Raising a lower bound a few operators at a time: 2 electrons in 3 orbitals of TiN⁻

TiN⁻. It lies along z. Bond lengths in Å: Ti–N 1.62. We keep 2 electrons in 3 localized RHF/def2-SVP orbitals, and freeze the other 28. Filled in the mean field: 1 = πy(Ti–N). Empty: 2 = dx²−y²(Ti), 3 = πy*(Ti–N).

Let a_p and b_p remove an up and a down electron from orbital p, and E_pq = a_p†a_q + b_p†b_q. Then H = Σ h_pq E_pq + ½ Σ (pq|rs) (E_pq E_rs − δ_qr E_ps) is defined by these rounded integrals, with h_pq = h_qp and (pq|rs) = (qp|rs) = (rs|pq). Any others are set to zero. That can drop small repulsion integrals, apart from their mean field, which we add to h. With that and the rounding, this H is only a model of the active space. Energies are in millihartree.
h11 = −676, h22 = −376, h33 = −335, h13 = 73
(11|11) = 505, (11|22) = 359, (11|33) = 442, (22|22) = 635, (22|33) = 522, (33|33) = 549
(12|12) = 7, (13|13) = 125, (23|23) = 19
(11|13) = −73, (22|13) = 123, (33|13) = 52
(12|23) = 10

E₀ is the lowest energy of this finite-basis H for N↑ = 1 up and N↓ = 1 down electrons. Write u_p = a_p†a_p and d_p = b_p†b_p for the occupations. ⟨H⟩ is linear in the moments, the expectation values of normal-ordered products, which make up the reduced density matrices (RDMs). As H is real, we can take the state to be real, so that a product and its adjoint have the same moment. We also average every state over exchanging up and down, so that ⟨d1⟩ = ⟨u1⟩ and so on. Minimizing ⟨H⟩ over all values of the moments that meet a chosen set of necessary conditions is a semidefinite program, and gives a lower bound (the variational 2-RDM method, or bootstrap).

The N-representability conditions that we impose are:
- Sum rules: ⟨(N↑ − 1)X⟩ = ⟨(N↓ − 1)X⟩ = 0, where X is 1, a_p†a_q or b_p†b_q.
- Box bounds: a product of occupations has a moment between 0 and 1, and any other moment is within ±0.5.
- ⟨A†A⟩ ≥ 0 for each single operator A that is a product of one or two creators or annihilators.
- The square O†O has ⟨O†O⟩ ≥ 0 for every real combination O of the operators in a chosen basis, so that their moment matrix ⟨A†B⟩ is positive semidefinite. It has a block for each way of changing N↑ and N↓, up to exchanging them: a†a (with b†b and 1), a†b, aa, ba, a†a†, a†b†, a and a†. Complete blocks give the P (pair), Q (hole pair) and G (particle–hole) conditions. With only two electrons, P alone would already be exact.

This H is small enough to diagonalize, so we do that first. To make a trial state, we take the main kets of the exact lowest state, and optimize and round their amplitudes. This trial state, which we don't normalize, gives an upper bound. In its kets, pq creates the singlet pair a_p†b_q† + a_q†b_p†, and pp creates a_p†b_p†.
ψ = 50|11⟩ − 9|33⟩ + 3|13⟩
Its energy is U ≈ −870.063, and its correlation energy, counted from its first ket, is 23. The orbitals hold 1.93, 0.00 and 0.07 electrons. By the gap we mean U minus the lower bound, and by a gain or loss a rise or fall of the lower bound. We also solve with complete blocks beforehand, and use that bound and E₀ to judge our progress and decide when to stop.

We start with an empty basis. The bound is then −1831.

At each step we look for single operators or small groups that would rule out the current minimizer, and shortlist them, mainly by cheap estimates that use ψ. We try each candidate by solving again, and keep the one that raises the bound most per operator. Those that we show or work through are picked afterwards: the winner, and a sample that favours large gains and violations. Choices are made before rounding, and ties or very near ties are broken arbitrarily. Gains, losses and computed bounds follow from the rounded gaps, so a very small gain or loss shows as zero. Moments, matrix entries, weights and other diagnostics are each rounded from unrounded values, so they can disagree in the last digits, or show as zero when small. Numbers are computed in floating point unless they are called proved. Proved bounds are rounded outwards, and the windows between them come from the printed numbers, as do percentages. By the minimizer we mean the optimal moments, taken near their analytic centre if they aren't unique.

The dual solution is a certificate: it writes ⟨H⟩ as the bound plus nonnegative terms, such as weighted squares. A term's slack is its value in ψ, so the slacks add up to the gap and show where the bound, or ψ, falls short. In a tight certificate, an operator's square can therefore have a large weight only if the operator nearly annihilates ψ. A certificate's split into squares isn't unique, so squares that we quote in different places can come from different splits.

Step 1. The gap is 961. We try 22 candidates, and show 9.
Terms with most slack, taking at most one from each block: 492(0.5 + ⟨d2a1†a3⟩) has 246; 292(0.5 + ⟨a1†a3⟩) has 160; 292(0.5 − ⟨d1a1†a3⟩) has 129.
(a) The minimizer has ⟨a1†a3⟩ = −0.5 (0.05 in ψ; coefficient 292 in ⟨H⟩, counting every term with this moment), ⟨d1a1†a3⟩ = 0.5 (0.06 in ψ; coefficient −292 in ⟨H⟩), ⟨u1⟩ = 1, ⟨u3⟩ = 0, ⟨u1d1⟩ = 1 and ⟨u1d3⟩ = 0. For O = a1†b1 + a1†b3,
⟨O†O⟩ = [⟨u1⟩ − ⟨u1d1⟩] + [⟨u3⟩ − ⟨u1d3⟩] + 2[⟨a1†a3⟩ − ⟨d1a1†a3⟩] = 0.00 + 0.00 − 2.00 = −2.00, against 0.01 in ψ.
Adding a1†b1 and a1†b3 would constrain ⟨a1†a3⟩ and ⟨d1a1†a3⟩, whose box-bound terms have slack 160 + 129 = 289. They gain 500.
(b) For O = a1†b1† − a3†b1†,
⟨O†O⟩ = [1 − 2⟨u1⟩ + ⟨u1d1⟩] + [1 − ⟨u1⟩ − ⟨u3⟩ + ⟨u1d3⟩] − 2[⟨d1a1†a3⟩ − ⟨a1†a3⟩] = 0.00 + 0.00 − 2.00 = −2.00, against 0.01 in ψ.
Adding a1†b1† and a3†b1† would constrain ⟨a1†a3⟩ and ⟨d1a1†a3⟩, whose box-bound terms have slack 160 + 129 = 289. They gain 500.
(c) The minimizer has ⟨d2a1†a3⟩ = −0.5 (0.00 in ψ; coefficient 492 in ⟨H⟩), ⟨u1d2⟩ = 0 and ⟨u2d3⟩ = 0. For O = b2a1 + b2a3,
⟨O†O⟩ = ⟨u1d2⟩ + ⟨u2d3⟩ + 2⟨d2a1†a3⟩ = 0.00 + 0.00 − 1.00 = −1.00, against 0 in ψ.
Adding b2a1 and b2a3 would constrain ⟨d2a1†a3⟩, whose box-bound term has slack 246. They gain 392.
Gains from other candidates: u2 and b1†b3 → 392; a3†a1, u3 and b1†b3 → 344; a1†b2 and a3†b2 → 361; b3a1 and b1a3 → 125; b1a2 and b3a2 → 392; a1†b1†, a1†b3† and a3†b1† → 625.
We keep a1†b1 and a1†b3.

In tables, O combines the new operators, and perhaps some already in the basis, so that its square has a negative average at the minimizer.

Step 2. The gap is 461. We try 22 candidates, and show 8.
Terms with most slack: 267(0.5 + ⟨d2a1†a3⟩) has 134; 250(0.5 + ⟨a1†b3†b1a3⟩) has 126; 250(0.5 + ⟨a1†b1†b3a3⟩) has 82.
The off-diagonal moments that lower the minimizer's energy most, relative to ψ, are ⟨d2a1†a3⟩ = −0.5 (0.00 in ψ; coefficient 492 in ⟨H⟩), ⟨a1†b3†b1a3⟩ = −0.5 (0.00 in ψ; coefficient 250 in ⟨H⟩), ⟨a1†b1†b3a3⟩ = −0.5 (−0.17 in ψ; coefficient 250 in ⟨H⟩) and ⟨a1†b3†b2a2⟩ = −0.5 (0.00 in ψ; coefficient 40 in ⟨H⟩).
The minimizer has ⟨d2a1†a3⟩ = −0.5 (0.00 in ψ; coefficient 492 in ⟨H⟩), ⟨u1d2⟩ = 0 and ⟨u2d3⟩ = 0. For O = b1a2 + b3a2,
⟨O†O⟩ = ⟨u1d2⟩ + ⟨u2d3⟩ + 2⟨d2a1†a3⟩ = 0.00 + 0.00 − 1.00 = −1.00, against 0 in ψ.
Adding b1a2 and b3a2 would constrain ⟨d2a1†a3⟩, whose box-bound term has slack 134. They gain 142.
Other candidates:
add | O | ⟨O†O⟩ | in ψ | gain
a1†a3, b1†b3, d2 | a1†a3 + 0.7 b1†b3 + 0.7 d2 | −1.4 | 0.06 | 267
u2, b1†b3 | u2 + b1†b3 | −1.0 | 0.03 | 142
a2†b2 | a1†b1 − a2†b2 | −1.0 | <0.01 | 27
a3†b3 | a1†b1 − a3†b3 | −1.0 | 0.01 | 232
b2a1, b3a2, b2a3 | b2a1 + b3a2 + b2a3 | −3.0 | 0 | 181
b1a2, b2a3 | b1a2 + b2a3 | −1.0 | 0 | 20
a1†b3†, a3†b1† | a1†b3† + a3†b1† | −1.0 | 0.01 | 112
We keep a3†b3, which flips the spin in πy*(Ti–N).

Step 3. The gap is 229.2. We try 22 candidates, and show 8.
Terms with most slack: 250(0.5 + ⟨a1†b1†b3a3⟩) has 82; the square of a1†b3 + 0.38 a3†b3 + 0.33 a1†b1 with weight 656 has 21; 40(0.5 + ⟨a1†b3†b2a2⟩) has 20.
(a) The minimizer has ⟨a1†b1†b3a3⟩ = −0.5 (−0.17 in ψ; coefficient 250 in ⟨H⟩), ⟨u1⟩ = 0.41 (0.97 in ψ), ⟨u1d3⟩ = 0.30 (0.00 in ψ) and ⟨u3⟩ = 0.48. For O = a3†b1 − 0.9 a1†b3,
⟨O†O⟩ = [⟨u1⟩ − ⟨u1d3⟩] + 0.81[⟨u3⟩ − ⟨u1d3⟩] + 1.8⟨a1†b1†b3a3⟩ = 0.11 + 0.15 − 0.90 = −0.64, against 0.68 in ψ.
Adding a3†b1 would constrain ⟨a1†b1†b3a3⟩, whose box-bound term has slack 82. It gains 78.0.
(b) The minimizer has ⟨a1†b2†b3a2⟩ = −0.5 (0.00 in ψ; coefficient 40 in ⟨H⟩), ⟨a2†b3†b2a3⟩ = −0.5 (0.00 in ψ; coefficient 38 in ⟨H⟩), ⟨d3a1†a3⟩ = 0.23 (−0.01 in ψ; coefficient 208 in ⟨H⟩), ⟨u2⟩ = 0.11, ⟨u2d2⟩ = 0 and ⟨u3d3⟩ = 0.18. For O = a2†b2 − 0.8 a1†b3 − 0.7 a3†b3,
⟨O†O⟩ = [⟨u2⟩ − ⟨u2d2⟩] + 0.64[⟨u3⟩ − ⟨u1d3⟩] + 0.49[⟨u3⟩ − ⟨u3d3⟩] + 1.6⟨a1†b2†b3a2⟩ + 1.4⟨a2†b3†b2a3⟩ − 1.12⟨d3a1†a3⟩ = 0.11 + 0.12 + 0.15 − 0.80 − 0.70 − 0.26 = −1.38, against 0.03 in ψ.
Adding a2†b2 would constrain ⟨a1†b2†b3a2⟩, ⟨a2†b3†b2a3⟩ and ⟨a1†b2†b1a2⟩, whose box-bound terms have slack 20 + 19 + 7 = 46. It gains 41.7.
Gains from other candidates: a3†a2 and b1†b2 → 14.5; a3†a2, b1†b2 and b3†b2 → 30.6; b2a1 and b3a2 → 19.9; b2a1, b3a2 and b2a3 → 74.3; b1a2 and b3a2 → 35.3; a1†b1† and a3†b3† → 53.8.
We keep a3†b1, which moves an electron from πy(Ti–N) to πy*(Ti–N) and flips its spin. The new certificate has a3†b1 in the square of a1†b3 − 0.66 a3†b1 + 0.15 a1†b1 + 0.15 a3†b3, with weight 190, and its cross terms with a3†b1 supply all of the coefficient 250 of ⟨a1†b1†b3a3⟩ in ⟨H⟩.

Step 4. The gap is 151.2. We try 22 candidates, and show 9.
Terms with most slack: the square of a3†b1 + 0.62 a3†b3 + 0.4 a1†b1 + 0.09 a1†b3 with weight 58 has 59; 40(0.5 + ⟨a1†b3†b2a2⟩) has 20.
The minimizer has ⟨a1†b2†b3a2⟩ = −0.5 (0.00 in ψ; coefficient 40 in ⟨H⟩), ⟨u2⟩ = 0.18, ⟨u1u2⟩ = 0 and ⟨u2u3⟩ = 0. For O = a3†a2 + b1†b2,
⟨O†O⟩ = [⟨u2⟩ − ⟨u2u3⟩] + [⟨u2⟩ − ⟨u1u2⟩] + 2⟨a1†b2†b3a2⟩ = 0.18 + 0.18 − 1.00 = −0.64, against 0 in ψ.
Adding a3†a2 and b1†b2 would constrain ⟨a1†b2†b3a2⟩, whose box-bound term has slack 20. They gain 11.5.
Other candidates:
add | O | ⟨O†O⟩ | in ψ | gain
a3†a2, b1†b2, b3†b2 | a3†a2 + 0.7 b1†b2 + 0.7 b3†b2 | −1.0 | 0 | 27.1
a2†b2 | a2†b2 − 0.8 a1†b3 − 0.8 a3†b3 | −1.4 | 0.04 | 43.2
b1a2, b3a2 | b3a2 + 0.8 b1a2 | −0.66 | 0 | 59.1
b1a2, b3a2, b2a3 | b3a2 + b2a3 + 0.9 b1a2 | −2.6 | 0 | 98.1
b1a2, b2a3 | b2a3 + 0.8 b1a2 | −0.68 | 0 | 19.8
b2a2, b1a3 | b2a2 + 0.8 b1a3 | −0.68 | 0.002 | 19.9
b2a2, b3a3 | b2a2 + 0.8 b3a3 | −0.66 | 0.020 | 18.9
b3a2, b2a3 | b3a2 + b2a3 | −1.0 | 0 | 19.0
We keep a2†b2, which flips the spin in dx²−y²(Ti).

Step 5. The gap is 108.0. We try 22 candidates, and show 8.
Terms with most slack: the square of a3†b1 + 0.62 a3†b3 + 0.4 a1†b1 + 0.1 a1†b3 + … with weight 61 has 62; 40(0.5 + ⟨a1†b3†b2a2⟩) has 20; 38(0.5 + ⟨a2†b2†b3a3⟩) has 19.
(a) The minimizer has ⟨a1†b3†b2a2⟩ = −0.5 (0.00 in ψ; coefficient 40 in ⟨H⟩), ⟨u1d3⟩ = 0.20 and ⟨u2d2⟩ = 0. For O = b2a2 + 0.8 b1a3,
⟨O†O⟩ = ⟨u2d2⟩ + 0.64⟨u1d3⟩ + 1.6⟨a1†b3†b2a2⟩ = 0.00 + 0.13 − 0.80 = −0.67, against 0.002 in ψ.
Adding b2a2 and b1a3 would constrain ⟨a1†b3†b2a2⟩, whose box-bound term has slack 20. They gain 19.9.
(b) The minimizer has ⟨a2†b2†b3a3⟩ = −0.5 (0.00 in ψ; coefficient 38 in ⟨H⟩), ⟨u2⟩ = 0.19, ⟨u3⟩ = 0.41, ⟨u1u2⟩ = 0, ⟨u2u3⟩ = 0 and ⟨u2a1†a3⟩ = 0. For O = b2†b3 + 0.8 a1†a2 + 0.8 a3†a2,
⟨O†O⟩ = [⟨u3⟩ − ⟨u2u3⟩] + 0.64[⟨u2⟩ − ⟨u1u2⟩] + 0.64[⟨u2⟩ − ⟨u2u3⟩] + 1.6⟨a1†b3†b2a2⟩ + 1.6⟨a2†b2†b3a3⟩ − 1.28⟨u2a1†a3⟩ = 0.41 + 0.12 + 0.12 − 0.80 − 0.80 + 0.00 = −0.95, against 0.03 in ψ.
Adding a1†a2, a3†a2 and b2†b3 would constrain ⟨a1†b3†b2a2⟩ and ⟨a2†b2†b3a3⟩, whose box-bound terms have slack 20 + 19 = 39. They gain 23.2.
Gains from other candidates: a1†b2 and a3†b2 → 61.9; b1a1 and b2a2 → 7.0; b1a1, b2a2 and b3a3 → 34.5; b2a1 and b2a3 → 61.9; b3a1 and b2a2 → 19.9; b2a2 and b3a3 → 18.9.
We keep a1†b2 and a3†b2. Since a1†b2 takes an electron from the nearly empty dx²−y²(Ti), it nearly annihilates ψ, and its square averages to about 0 there. The new certificate has a1†b2 in the square of a1†b2 − 0.6 a3†b2, with weight 172, and its cross terms with a1†b2 supply 207 of the coefficient 492 of ⟨d2a1†a3⟩ in ⟨H⟩.

Step 6. The gap is 46.1. We try 22 candidates.
Off the diagonal, the energy is lowered most by ⟨a1†b3†b2a2⟩ = −0.5 (0.00 in ψ; coefficient 40 in ⟨H⟩), ⟨a2†b2†b3a3⟩ = −0.5 (0.00 in ψ; coefficient 38 in ⟨H⟩), ⟨a1†b1†b2a2⟩ = −0.5 (0.00 in ψ; coefficient 14 in ⟨H⟩) and ⟨a1†a3⟩ = 0.043 (0.047 in ψ; coefficient 292 in ⟨H⟩).
As a check, we then solve for each operator not yet in block a†b, with these gains: a2†b1 → 21.0; a2†b3 → 38.5.
The best of these is also the best of our candidates. We keep a2†b3, which moves an electron from πy*(Ti–N) to dx²−y²(Ti) and flips its spin.

Step 7. The gap is 7.55. We try 17 candidates, and show 7.
Off the diagonal, the energy is lowered most by ⟨a1†b1†b2a2⟩ = −0.5 (0.00 in ψ; coefficient 14 in ⟨H⟩), ⟨a1†b1†b3a3⟩ = −0.181 (−0.173 in ψ; coefficient 250 in ⟨H⟩) and ⟨d2a1†a3⟩ = −0.004 (0.000 in ψ; coefficient 492 in ⟨H⟩).
The minimizer has ⟨a1†b1†b2a2⟩ = −0.5 (0.00 in ψ; coefficient 14 in ⟨H⟩), ⟨u1⟩ = 0.95, ⟨u2⟩ = 0.01, ⟨u1d1⟩ = 0.95 and ⟨u2d2⟩ = 0. For O = a1†b1† + 0.4 a2†b2†,
⟨O†O⟩ = [1 − 2⟨u1⟩ + ⟨u1d1⟩] + 0.16[1 − 2⟨u2⟩ + ⟨u2d2⟩] + 0.8⟨a1†b1†b2a2⟩ = 0.05 + 0.16 − 0.40 = −0.19, against 0.19 in ψ.
Adding a1†b1† and a2†b2† would constrain ⟨a1†b1†b2a2⟩, whose box-bound term has slack 7.0. They gain 4.20.
Other candidates:
add | O | ⟨O†O⟩ | in ψ | gain
a1†a2, b2†b1 | a1†a2 + 0.4 b2†b1 | −0.24 | 0.15 | 5.08
a2†a1, b1†b2 | b1†b2 + 0.4 a2†a1 | −0.24 | 0.15 | 5.08
a2†b1 | a1†b2 − 0.4 a2†b1 | −0.25 | 0.15 | 6.72
b1a1, b2a2 | b2a2 + 0.4 b1a1 | −0.25 | 0.15 | 6.88
b2a2, b1a3 | b2a2 + 0.9 b1a3 | −0.015 | 0.0028 | 0.42
b2a2, b3a3 | b2a2 + 0.4 b3a3 | −0.0067 | 0.0050 | 0.40
We keep a2†b1, which moves an electron from πy(Ti–N) to dx²−y²(Ti) and flips its spin.

If a square averages to −v at the minimizer, forcing it up to zero should raise the bound by about kv²/2, where k is its stiffness. A new operator often gains more than that, since it allows other squares too. One extra solve gives the stiffness of every square: 1/k = gᵀ(∇²Φ)⁻¹g, where g is the gradient of that average with respect to the independent moments, and Φ = −μ Σ log det is the interior-point solver's barrier, summed over the blocks and scalar inequalities, at the central path's point with μ = gap/200. These estimates can be a poor guide, so we leave them out at steps where box bounds account for much of the gap, and out of a step's table, or its set of worked examples, if that has an estimate far above the gap.

Step 8. The gap is 0.830. We try 17 candidates, and show 10.
(a) The minimizer has ⟨a1†b3†b2a2⟩ = −0.010 (0.000 in ψ; coefficient 40 in ⟨H⟩), ⟨u1d3⟩ = 0.001 and ⟨u2d2⟩ = 0. For O = b3a1 + b2a2,
⟨O†O⟩ = ⟨u1d3⟩ + ⟨u2d2⟩ + 2⟨a1†b3†b2a2⟩ = 0.0010 + 0.0000 − 0.0200 = −0.0190, against 0.0035 in ψ.
Adding b3a1 and b2a2 would give the enlarged matrix the lowest eigenvalue −0.0095, whose eigenvector's square has stiffness 12000, which suggests a gain of 0.54. They gain 0.508.
(b) The minimizer has ⟨a2†b2†b3a3⟩ = −0.015 (0.000 in ψ; coefficient 38 in ⟨H⟩), ⟨a1†b1†b2a2⟩ = −0.032 (0.000 in ψ; coefficient 14 in ⟨H⟩), ⟨u1d1⟩ = 0.94, ⟨u3d3⟩ = 0.032 and ⟨a1†b1†b3a3⟩ = −0.18. For O = b2a2 + b3a3 + 0.2 b1a1,
⟨O†O⟩ = ⟨u2d2⟩ + ⟨u3d3⟩ + 0.04⟨u1d1⟩ + 2⟨a2†b2†b3a3⟩ + 0.4⟨a1†b1†b2a2⟩ + 0.4⟨a1†b1†b3a3⟩ = 0.000 + 0.032 + 0.038 − 0.030 − 0.013 − 0.072 = −0.045, against 0.0004 in ψ.
Adding b1a1, b2a2 and b3a3 would give eigenvalue −0.023 and stiffness 3400, so we expect 0.90, except that a gain can't exceed the gap. They gain 0.738.
Gains from other candidates: u1, a1†a3 and b3†b1 → 0.103; u1, a3†a1 and b1†b3 → 0.139; b1a1 and b2a2 → 0.181; b1a1 and b3a3 → 0.395; b3a1 and b3a3 → 0.106; b2a2 and b1a3 → 0.508; b2a2, b1a3 and b3a3 → 0.679; b2a2 and b3a3 → 0.490.
We keep b3a1 and b2a2. Since b3a1 takes an electron from the nearly empty πy*(Ti–N), it nearly annihilates ψ, and its square averages to only 0.0035 there. The new certificate has b3a1 in the square of b2a2 + 0.13 b3a1, with weight 402.

With 11 operators added, the bound is −870.385 and the gap is 0.322. We stop here, because little is left to gain in this way.

To judge what completing one block would gain, we can add up kv²/2 over the negative eigenvectors that it would have at the last minimizer:
block | lowest eigenvalue | Σ kv²/2 | gain
a†a | −0.00064 | 0.14 | 0.081
aa | 0 | 0 | 0.000
ba | −0.0092 | 0.36 | 0.237
a†a† | 0.0013 | 0 | 0.000
a†b† | 0.0001 | 0 | 0.000
Completing every block, which gives all of P, Q and G, would leave a gap of 0.085. Adding the T1 and T2 conditions as well, ⟨O†O + OO†⟩ ≥ 0 for every cubic O, would leave 0.085.

Call an orbital full if it holds over 1.5 electrons in ψ, empty if under 0.5, and otherwise half-full. This is what the bound loses when a whole class of operators is taken out of the basis, leaving aside the constant and any linear operators:
takes electrons from | puts them into | operators | loss
full | full | 1 | 141.2
empty | full | 2 | 662
full | empty | 2 | 108.6
empty | empty | 4 | 337
empty, full | – | 1 | 0.508
empty, empty | – | 1 | 0.508

A cheaper search takes the candidate with the highest score per operator at each step, without trying the others. Let −v be the lowest eigenvalue that the candidate's block would have at the minimizer, and s the average in ψ of that eigenvector's square. From the same start, each score picks up to 11 operators, and stops sooner if it finds no candidate that fits. These are its picks, and the gap after each:
By the violation v: a1†b1†, a1†b3† and a3†b1† → 336; a2†b2† → 310; a3†b3† → 215.8; a1†b2†, a2†b1†, a2†b3† and a3†b2† → 81.8; a2†a3 and b2†b3 → 73.0.
By the relative violation v/(v + s): a1†a2 and b1†b2 → 954; a3†a2 → 934; b3†b2 → 915; a2†a3 → 876; a2†a1 → 715; a1†b2 and a3†b2 → 485; b2†b3 → 483; b2a1 and b1a2 → 482.
By their product v²/(v + s): a1†b1†, a1†b3† and a3†b1† → 336; b2a1, b1a2, b3a2 and b2a3 → 147.9; a2†b2† → 123.0; b2a2 and b3a3 → 104.0; b1a1 → 2.408.
The search above left 0.322 after 11 operators.

For a proof in whole numbers, we take the conditions that we chose, and leave out operators or split blocks wherever that loses little. We then search for whole numbers near their sum-of-squares certificate for 20⟨H⟩, by lattice reduction and simulated annealing. Each Gram matrix Z below is given by its lower triangle. It is positive semidefinite, since in Gaussian elimination every pivot is positive, and so Σ Z_AB ⟨A†B⟩ ≥ 0.

a1†b3: 14931
a3†b3: 548 7824
a1†b1: 5562 −2500 3964
a3†b1: −2500 −671 −685 464
a2†b2: −507 −380 −140 107 48
Pivots: 14931, 7804, 955, 0.24, 3.1

a1†b2: 4303
a3†b2: −2949 2538
a2†b3: 425 −380 58
a2†b1: −140 97 −14 5
Pivots: 4303, 517, 0.79, 0.44

b2a2: 7103
b3a1: 922 207
Pivots: 7103, 87

Sum rules: (N↑ − 1)(−17409 − 574 u1 + 9040 a1†a3 + 6861 u2 + 5494 u3 + 14064 d1 + 3914 b1†b3 + 4604 d2 + 18804 d3)
Subtract the averages of all these from 20⟨H⟩. For example, these coefficients of 20⟨H⟩ split as follows:
⟨a1†a3⟩: 5840 = 9754 (a†b) − 3914 (sum rules)
⟨d1a1†a3⟩: −5840 = −9754 (a†b) + 3914 (sum rules)
⟨u2a1†a3⟩: 9040 = 9040 (sum rules)
⟨a1†b2†b1a2⟩: 280 = 280 (a†b)
⟨a1†b1†b2a2⟩: 280 = 280 (a†b)
⟨a1†b3†b2a2⟩: 800 = −1044 (a†b) + 1844 (ba)
⟨a1†b2†b3a2⟩: 800 = 800 (a†b)
⟨a1†b3†b1a3⟩: 5000 = 5000 (a†b)
⟨a1†b1†b3a3⟩: 5000 = 5000 (a†b)
⟨d3a1†a3⟩: 4160 = 246 (a†b) + 3914 (sum rules)
The remainder is −17409 + 84⟨u2⟩ + 7793⟨u1u2⟩ + 7760⟨u1u3⟩ + 7765⟨u2u3⟩ + 1041⟨u2d2⟩ + 68⟨u2d3⟩, which by the box bounds is at least −17409.
So E₀ ≥ −17409/20. The computed bound was −870.385, so this shorter proof gives up 0.065.

With the trial state, we have proved −870.450 ≤ E₀ ≤ −870.062, a window of 0.388, or 1.7% of ψ's correlation energy. Our earlier diagonalization gave E₀ ≈ −870.148, so the lower bound is off by 0.302 and the upper by 0.086.